The vorticity at which a superconducting ring nucleates in a uniform field

The linearized Ginzburg–Landau operator H = (−i∇ − A)² acts on the continuum ring 1/2 < r < 1, with ∂ψ/∂r = 0 at r = 1/2 and ∂ψ/∂r = −½ψ at r = 1. The field is B = 10, in the hole too, so A_φ = 5r. Which angular factor e^(imφ) has the lowest level E, and what is E?

Bounds are rounded outwards (lower ones down, upper ones up). Gaps come from the printed numbers.

The enclosed flux is Φ = 5r² quanta, and sector m has the potential (m − Φ)²/r². Since 1.25 ≤ Φ ≤ 5, any m < 1 or m > 5 has a higher potential everywhere than the nearer of those two, and can't be lowest. Put r = 1/2 + ½x and call the radial function f(x). For f > 0 obeying the boundary conditions, a sector's lowest level lies within the range of Hf/f (Barta). When its numerator and denominator are expanded in x^j(1 − x)^(n − j), with n the larger degree, Hf/f is a weighted mean of the ratios of their coefficients. Numerical solutions suggest separating the sectors at 3.7.

m = 3: Hf = [−(16 + 32x + 16x²)f″ − (16 + 16x)f′ + (49 − 140x + 30x² + 100x³ + 25x⁴)f]/(4 + 8x + 4x²), with f′(1) = −(1/4)f(1) and f′(0) = 0.
  f = 37 + 40x² − 99x³ + 96x⁴ − 57x⁵ + 24x⁶ − 5x⁷, f′ = 80x − 297x² + 384x³ − 285x⁴ + 144x⁵ − 35x⁶,
  Hf/f = (533 + 484x + 5838x² − 17263x³ + 25633x⁴ − 14387x⁵ − 3408x⁶ + 5730x⁷ − 1880x⁸ + 825x⁹ + 100x¹⁰ − 125x¹¹)/(148 + 296x + 308x² − 76x³ − 248x⁴ + 144x⁵ + 24x⁶ − 56x⁷ + 56x⁸ − 20x⁹).
The ratios are 533/148 ≈ 3.60, 6347/1924 ≈ 3.30, 39993/11408 ≈ 3.51, 145004/40436 ≈ 3.59, 331667/94592 ≈ 3.51, 519958/152688 ≈ 3.41, 585637/173200 ≈ 3.38, 474748/138032 ≈ 3.44, 266064/75828 ≈ 3.51, 95872/27424 ≈ 3.50, 20240/5904 ≈ 3.43, 2080/576 ≈ 3.61, all below 3.7.

m = 1: Hf = [−(16 + 32x + 16x²)f″ − (16 + 16x)f′ + (1 + 20x + 110x² + 100x³ + 25x⁴)f]/(4 + 8x + 4x²).
  f = 6 − 5x² + 3x³, f′ = −10x + 9x²,
  Hf/f = (166 + 312x + 255x² + 71x³ − 340x⁴ − 170x⁵ + 175x⁶ + 75x⁷)/(24 + 48x + 4x² − 28x³ + 4x⁴ + 12x⁵).
The ratios are 166/24 ≈ 6.92, 1474/216 ≈ 6.82, 5613/796 ≈ 7.05, 11836/1552 ≈ 7.63, 14544/1732 ≈ 8.40, 9952/1120 ≈ 8.89, 3408/400 ≈ 8.52, 544/64 ≈ 8.50, all above 3.7.

m = 2: Hf = [−(16 + 32x + 16x²)f″ − (16 + 16x)f′ + (9 − 60x + 70x² + 100x³ + 25x⁴)f]/(4 + 8x + 4x²).
  f = 16 − 4x² − 9x³ + 14x⁴ − 6x⁵ + x⁶, f′ = −8x − 27x² + 56x³ − 30x⁴ + 6x⁵,
  Hf/f = (272 + 288x + 812x² − 1297x³ + 1042x⁴ − 580x⁵ − 227x⁶ + 695x⁷ − 180x⁸ − 50x⁹ + 25x¹⁰)/(64 + 128x + 48x² − 68x³ − 32x⁴ + 52x⁵ + 12x⁶ − 16x⁷ + 4x⁸).
The ratios are 272/64 ≈ 4.25, 3008/768 ≈ 3.92, 15644/4080 ≈ 3.83, 48207/12604 ≈ 3.82, 96011/25028 ≈ 3.84, 128739/33376 ≈ 3.86, 117356/30340 ≈ 3.87, 71736/18652 ≈ 3.85, 28480/7472 ≈ 3.81, 6848/1776 ≈ 3.86, 800/192 ≈ 4.17, all above 3.7.

m = 4: Hf = [−(16 + 32x + 16x²)f″ − (16 + 16x)f′ + (121 − 220x − 10x² + 100x³ + 25x⁴)f]/(4 + 8x + 4x²).
  f = 3 + 6x² − 7x³ + 2x⁴, f′ = 12x − 21x² + 8x³,
  Hf/f = (171 − 564x + 1608x² − 1755x³ + 1285x⁴ + 230x⁵ − 570x⁶ + 25x⁷ + 50x⁸)/(12 + 24x + 36x² + 20x³ − 24x⁴ − 12x⁵ + 8x⁶).
The ratios are 171/12 ≈ 14.25, 804/120 ≈ 6.70, 2448/540 ≈ 4.53, 5625/1412 ≈ 3.98, 8860/2296 ≈ 3.86, 9816/2324 ≈ 4.22, 7344/1408 ≈ 5.22, 3008/464 ≈ 6.48, 480/64 ≈ 7.50, all above 3.7.

m = 5: Hf = [−(16 + 32x + 16x²)f″ − (16 + 16x)f′ + (225 − 300x − 50x² + 100x³ + 25x⁴)f]/(4 + 8x + 4x²).
  f = 3 + 4x² − 3x³, f′ = 8x − 9x²,
  Hf/f = (547 − 996x + 1214x² − 1143x³ + 775x⁴ + 550x⁵ − 200x⁶ − 75x⁷)/(12 + 24x + 28x² + 20x³ − 8x⁴ − 12x⁵).
The ratios are 547/12 ≈ 45.58, 2833/108 ≈ 26.23, 6725/424 ≈ 15.86, 9132/940 ≈ 9.71, 7568/1252 ≈ 6.04, 4704/976 ≈ 4.82, 2576/400 ≈ 6.44, 672/64 ≈ 10.50, all above 3.7.

So the ground state has m = 3. Polynomials fitted to flatten Hf/f about the numerical energies, checked exactly, for it and for m = 2, which lies about 0.427 higher:
degree | E ≥ | E ≤ | m = 2 level ≥ | ≤ | E's gap/splitting | seconds
3 | 0.7 | 10.1 | 2.9 | 6.8 | 22 | 0.009
4 | 2.3 | 4.7 | 3.3 | 4.7 | 5.6 | 0.01
6 | 3.40 | 3.57 | 3.895 | 3.921 | 0.40 | 0.01
8 | 3.473 | 3.489 | 3.9058 | 3.9091 | 0.037 | 0.03
11 | 3.48056 | 3.48078 | 3.907364 | 3.907401 | 5.2e-4 | 0.04
15 | 3.48066735 | 3.48066789 | 3.907382550 | 3.907382625 | 1.3e-6 | 0.07

The candidate sectors' lowest levels are about 7.841 (m = 1), 3.9074 (m = 2), 3.4807 (m = 3), 5.888 (m = 4) and 10.524 (m = 5). The commutator bound H ≥ B would claim 10, which is false here: it omits a boundary term.

The lowest sector as B is scaled:
factor | m | lower | upper
0.3 | 1 | 1.5005 | 1.5006
0.55 | 1 | 2.2155 | 2.2156
0.85 | 2 | 2.8000 | 2.8001
1 | 3 | 3.4806 | 3.4807
1.1 | 3 | 3.7118 | 3.7120